Lowest level of a polyomino of 17 squares with free and hard walls

· · A · · ·
B C D · · ·
E F G H I J
K L M N O ·
· · P Q · ·

In the union of these 17 unit squares, a particle has the energy ∫|∇ψ|² + ∮αψ², so that ∂ψ/∂n + αψ = 0 on the boundary. Here α = ∞ (hard, ψ = 0) along the top of BC and the right of Q; and α = 0 (free, or Neumann) on every other wall. Bound the lowest eigenvalue λ, in the continuum. Then bound the probabilities of some well-occupied squares.

Bounds, including those on probabilities, are rounded outwards (lower ones down, upper ones up). Gaps and the probabilities' ranges come from the printed bounds.

Along a straight run of squares, the energy per unit probability is at least the lowest level of an interval with the same length and end coefficients.

direction | runs | length | α at the ends | level ≥
along x | A | 1 | 0, 0 | 0
along x | BCD | 3 | 0, 0 | 0
along x | EFGHIJ | 6 | 0, 0 | 0
along x | KLMNO | 5 | 0, 0 | 0
along x | PQ | 2 | 0, ∞ | 0.616
along y | ADGMP | 5 | 0, 0 | 0
along y | BEK, CFL | 3 | 0, ∞ | 0.274
along y | HNQ | 3 | 0, 0 | 0
along y | IO | 2 | 0, 0 | 0
along y | J | 1 | 0, 0 | 0

No square's two runs are cheaper than A's, so slicing gives only λ ≥ 0.

From above, try a piecewise bilinear ψ with these corner values:

 ·  ·  3  2  ·  ·  ·
 0  0  0  5  ·  ·  ·
 7  7  8 10 14 17 18
12 12 11 11 12 14 19
14 13 12  9  0 11  ·
 ·  · 10  7  0  ·  ·

Summed over A to Q, ∫|∇ψ|² = (60 + 294 + 340 + 336 + 150 + 100 + 34 + 48 + 76 + 76 + 16 + 12 + 24 + 490 + 672 + 78 + 394)/6 = 1600/3 and ∫ψ² = (246 + 588 + 676 + 1356 + 3324 + 3298 + 3616 + 4992 + 7348 + 10438 + 5860 + 5190 + 4170 + 2524 + 3396 + 3288 + 772)/36 = 30541/18. So λ ≤ 9600/30541 ≤ 0.3144.

Hersch's method gives each shared edge its own number p, and adds p∫ψ² over that edge to the energy on one side and −p∫ψ² on the other, which changes nothing in total. Each square then separates into intervals with these Robin coefficients at their ends (α at walls), and λ is at least the lowest square's level. The table gives each interval's two coefficients and its ground state, with rounded constants and coordinates measured within the square, and adds up the exact levels, each rounded down.

square | x ends: ground state | y ends: ground state | level ≥
A | (0, 0): 1 | (0.17, 0): cos(0.401(1−y)) | 0.160
B | (0, −0.19): cosh(0.450x) | (−0.87, ∞): sin(0.616(1−y)) | −0.203 + 0.380 = 0.177
C | (0.19, −0.96): cosh(1.12x + 0.17) | (−0.48, ∞): sin(1.19(1−y)) | −1.250 + 1.407 = 0.157
D | (0.96, 0): cos(0.848(1−x)) | (−0.35, −0.17): cosh(0.744(1−y) − 0.23) | 0.718 − 0.553 = 0.165
E | (0, −0.16): cosh(0.411x) | (−0.25, 0.87): sin(0.576(1−y) + 0.59) | −0.169 + 0.332 = 0.163
F | (0.16, −0.19): cosh(0.247x + 0.77) | (−0.16, 0.48): cos(0.468y + 0.33) | −0.062 + 0.219 = 0.157
G | (0.19, −0.31): cosh(0.432x + 0.47) | (0.04, 0.35): cos(0.597y − 0.067) | −0.187 + 0.356 = 0.169
H | (0.31, −0.19): cos(0.242x − 0.91) | (0.11, 0): cos(0.326(1−y)) | 0.058 + 0.106 = 0.164
I | (0.19, −0.17): sinh(0.111x + 0.67) | (0.18, 0): cos(0.412(1−y)) | −0.013 + 0.169 = 0.156
J | (0.17, 0): cos(0.401(1−x)) | (0, 0): 1 | 0.160
K | (0, −0.07): cosh(0.268x) | (0, 0.25): cos(0.480y) | −0.072 + 0.230 = 0.158
L | (0.07, −0.06): cos(0.0760x − 0.74) | (0, 0.16): cos(0.390y) | 0.005 + 0.151 = 0.156
M | (0.06, 0.01): cos(0.263x − 0.22) | (0.14, −0.04): cos(0.302y − 0.43) | 0.068 + 0.091 = 0.159
N | (−0.01, −0.4): cosh(0.684x − 0.015) | (1.06, −0.11): cos(0.791y − 0.93) | −0.469 + 0.626 = 0.157
O | (0.4, 0): cos(0.593(1−x)) | (0, −0.18): cosh(0.437y) | 0.351 − 0.192 = 0.159
P | (0, 0.34): cos(0.552x) | (0, −0.14): cosh(0.383y) | 0.304 − 0.147 = 0.157
Q | (−0.34, ∞): sin(1.32(1−x)) | (0, −1.06): cosh(1.25y) | 1.738 − 1.562 = 0.176

Hence λ ≥ 0.156, set by I and L. Subdividing tightens this. Each row below uses the optimal p on its grid for the lower bound, and Rayleigh–Ritz with piecewise biquadratic functions for the upper one. Graded parts grow as 1:3:5:… from both ends.

parts per side | numbers p | functions | lower | upper | gap/upper | time
1 | 23 | 83 | 0.161 | 0.257 | 37% | 10 ms
2 equal | 114 | 303 | 0.182 | 0.245 | 26% | 30 ms
4 graded | 500 | 1151 | 0.203 | 0.233 | 13% | 60 ms
8 graded | 2088 | 4479 | 0.215 | 0.228 | 5.7% | 0.3 s
16 graded | 8528 | 17663 | 0.2203 | 0.2254 | 2.3% | 1.5 s

Add a potential ±v where the ground state has probability P. As a trial state it gives λ(±v) ≤ λ ± vP, so with λ ≤ 0.2254, Hersch's lower bounds on λ(+v) and λ(−v) confine P.

place | v | λ(+v) ≥ | λ(−v) ≥ | proved range of P | best trial state
J | 0.2 | 0.2514 | 0.1647 | 13.0% to 30.4% | 21.2%
I | 0.5 | 0.2752 | 0.1279 | 9.9% to 19.5% | 14.6%
O | 0.5 | 0.2562 | 0.1597 | 6.1% to 13.2% | 9.1%
H | 0.5 | 0.2588 | 0.1672 | 6.6% to 11.7% | 9.0%